The ⁵D terms of g¹⁴ with Coulomb repulsion in a trap: a test of Hund's second rule by pair counting

14 electrons occupy the 18 states of one l = 4 shell, without spin–orbit coupling. With n_λ the number of pairs of orbital angular momentum λ,
H = 100 n₀ + 37 n₁ + 25 n₂ − 2 n₃ − 5 n₄ − 21 n₅ − 14 n₆ − 21 n₇ + 26 n₈,
scaled and rounded from Coulomb repulsion between nodeless oscillator orbitals, less its monopole part. Bound E, the lowest of the two ⁵D terms, and compare it with the term that Hund's rules pick.

Bounds are rounded outwards (lower ones down, upper ones up), the certificate's collected terms down, and the distance to Hund's term up. Gaps and percentages come from the printed numbers.

Hund's term ⁵N occurs once and contains the determinant with m = 4, …, −4 up and m = 4, 3, 2, 1, 0 down. That has n₀ = 5/9, n₁ = 5, n₂ = 25/9, n₃ ≈ 12.17, n₄ = 5, n₅ ≈ 20.02, n₆ = 65/9, n₇ ≈ 28.81 and n₈ = 85/9, so, from the unrounded numbers, E(⁵N) ≈ −620.29.

Minimizing ⟨H⟩ over mean n_λ ≥ 0, under conditions that every state obeys, bounds E from below. Of the 91 pairs, spin 2 makes Y = n₁ + n₃ + n₅ + n₇ = S(S + 1)/2 + 3·14·12/8 = 66 triplets. L = 2 fixes X = 2 n₁ + 6 n₂ + 12 n₃ + 20 n₄ + 30 n₅ + 42 n₆ + 56 n₇ + 72 n₈ at 6 + 14·12·20 = 3366. So E ≥ −1736.0, at n₅ = 690/13, n₆ = 25 and n₇ = 168/13. The squares of the charge and spin multipoles of rank k ≤ 8 can't be negative: G_k = 14 + 2 Σ R_k n_λ ≥ 0 and G′_k = 42 + 2 (Σ_(λ odd) − 3 Σ_(λ even)) R_k n_λ ≥ 0, with the 6j symbol R_k = 9(−1)^λ{4 4 λ; 4 4 k}. The four holes form pairs too. In a channel of w = 2λ + 1 (singlet) or 3(2λ + 1) (triplet) states, reordering the operators counts h_λ = n_λ + w(1 − 2·14/18) ≥ 0 of them, so n₀ ≥ 5/9, n₁ ≥ 5, n₂ ≥ 25/9, n₃ ≥ 35/3, n₄ ≥ 5, n₅ ≥ 55/3, n₆ ≥ 65/9, n₇ ≥ 25 and n₈ ≥ 85/9. With v particles unpaired (the seniority), the quasi-spin Casimir gives n₀ = (14 − v)(6 − v)/36. Only v = 4 occurs here, so n₀ = 5/9.

Each step imposes the violated condition that raises the bound most. Only the closest runners-up are named, and bounds come from the unrounded minima.
1. G₂ = 14 + (1540 n₀ + 1309 n₁ + 883 n₂ + 334 n₃ − 230 n₄ − 665 n₅ − 791 n₆ − 392 n₇ + 784 n₈)/770 is −64.1 there. Imposing G₂ ≥ 0 gives E ≥ −958.5, at n₂ ≈ 8.10, n₃ ≈ 16.29, n₄ ≈ 16.90 and n₇ ≈ 49.71. In its place, n₈ ≥ 85/9 would give −1358.3, n₁ ≥ 5 would give −1446.0 and G′₆ (which was −36) would give −1477.0.
2. G₄ = 14 + (2002 n₀ + 1001 n₁ − 299 n₂ − 949 n₃ − 467 n₄ + 581 n₅ + 721 n₆ − 784 n₇ + 196 n₈)/1001 is −50.7 there. Imposing G₄ ≥ 0 gives E ≥ −697.7, at n₁ = 1, n₂ ≈ 19.68, n₅ ≈ 29.88, n₇ ≈ 35.12 and n₈ ≈ 5.32. In its place, n₅ ≥ 55/3 would give −814.8, n₈ ≥ 85/9 would give −816.2 and G′₇ (which was −28) would give −856.2.
3. Imposing n₀ ≥ 5/9 gives E ≥ −673.9, at n₀ = 5/9, n₁ = 44/63, n₂ ≈ 19.49, n₅ ≈ 29.47, n₇ ≈ 35.83 and n₈ = 119/24. In its place, G₆ (which was −35) would give −679.6.
4. G′₂ = 42 − (4620 n₀ − 1309 n₁ + 2649 n₂ − 334 n₃ − 690 n₄ + 665 n₅ − 2373 n₆ + 392 n₇ + 2352 n₈)/770 is −86.0 there. Imposing G′₂ ≥ 0 gives E ≥ −655.9, at n₀ = 5/9, n₂ ≈ 3.27, n₃ ≈ 22.21, n₅ ≈ 23.54, n₆ ≈ 9.49, n₇ ≈ 20.25 and n₈ ≈ 11.68. In its place, G₆ (which was −34) would give −656.3.
5. Imposing n₄ ≥ 5 gives E ≥ −650.8, at n₀ = 5/9, n₁ ≈ 0.463, n₃ ≈ 21.85, n₄ = 5, n₅ ≈ 25.45, n₆ ≈ 6.07, n₇ ≈ 18.24 and n₈ ≈ 13.37. In its place, n₁ ≥ 5 would give −655.1.
6. Imposing n₆ ≥ 65/9 gives E ≥ −648.7, at n₀ = 5/9, n₁ = 121/14, n₂ = 805/72, n₄ = 5, n₅ ≈ 15.72, n₆ = 65/9, n₇ ≈ 41.64 and n₈ = 25/24. In its place, n₁ ≥ 5 would give −650.1.
7. Imposing n₈ ≥ 85/9 gives E ≥ −648.6, at n₀ = 5/9, n₁ = 121/36, n₂ = 25/9, n₃ = 847/54, n₄ = 5, n₅ ≈ 21.48, n₆ = 65/9, n₇ ≈ 25.48 and n₈ = 85/9. In its place, G₃ (which was −33) would give −648.7.
8. Imposing n₁ ≥ 5 gives E ≥ −640.4, at n₀ = 5/9, n₁ = 5, n₃ ≈ 15.50, n₄ = 70/9, n₅ ≈ 19.88, n₆ = 65/9, n₇ ≈ 25.62 and n₈ = 85/9. In its place, G₇ (which was −2.6) would give −642.4.
9. Imposing n₂ ≥ 25/9 gives E ≥ −613.0, at n₀ = 5/9, n₁ = 5, n₂ = 25/9, n₃ ≈ 12.56, n₄ = 5, n₅ ≈ 23.37, n₆ = 65/9, n₇ ≈ 25.08 and n₈ = 85/9. In its place, G′₆ (which was −2.7) would give −633.4.
Now all 25 hold. For a certificate, subtract the conditions with rounded multipliers, collect terms, and give all 91 pairs the lowest coefficient:
H ≥ H − 12.315 G₂ − 73.333 h₀ − 3.6667 h₆ − 23.515 h₈ − 21.727 h₁ − 9.8485 h₂ + 7.3636 (Y − 66) + 0.16793 (X − 3366)
≥ −798.360 + 2.037 n₀ + 2.036 n₁ + 2.036 n₂ + 2.036 n₃ + 2.037 n₄ + 2.037 n₅ + 2.037 n₆ + 2.037 n₇ + 2.037 n₈
≥ −798.360 + 91·2.036 ≥ −613.1. The unrounded certificate, which isn't printed, proves the stronger −613.0.

The best ⁵D vector in 11 determinants, with n_λ ≈ 0.56, 5.18, 2.78, 13.29, 5.00, 21.75, 7.22, 25.78, 9.44, gives E ≤ −588.5. Its excess of 24.6 over −613.1 comes from the certificate's terms (multiplier times value in the unrounded state), led by 12.315·1.67 for G₂ (84%) and 21.727·0.182 for h₁ (16%). The linear program (4 ms) leaves a gap of 77% of 31.8, that vector's distance to ⁵N. For O cubic in the fermion operators, O†O + OO† ≥ 0 has no three-body part. These T1 and T2 conditions (0.1 s) raise the bound to −601.3 (gap 40%).
So 18.9 ≤ E − E(⁵N) ≤ 31.8, with the lower bound from the run with T1 and T2, whose own certificate isn't printed. The ⁵D terms obey Hund's second rule, as is proved from step 9 on.

Lower and upper bounds on the lowest term of each of these types, measured from ⁵N:
term | how many | linear program | + T1, T2 | at most
⁵S | 1 | 11.4 | 20.8 | 85.7
⁵D | 2 | 7.2 | 18.9 | 31.8
⁵F | 1 | 6.2 | 17.3 | 65.9
⁵G | 2 | 4.8 | 15.4 | 26.1
⁵H | 1 | 3.1 | 13.0 | 58.5
⁵I | 2 | 1.1 | 10.2 | 38.5
⁵K | 1 | −1.2 | 7.1 | 20.4
⁵L | 1 | −3.9 | 3.7 | 41.2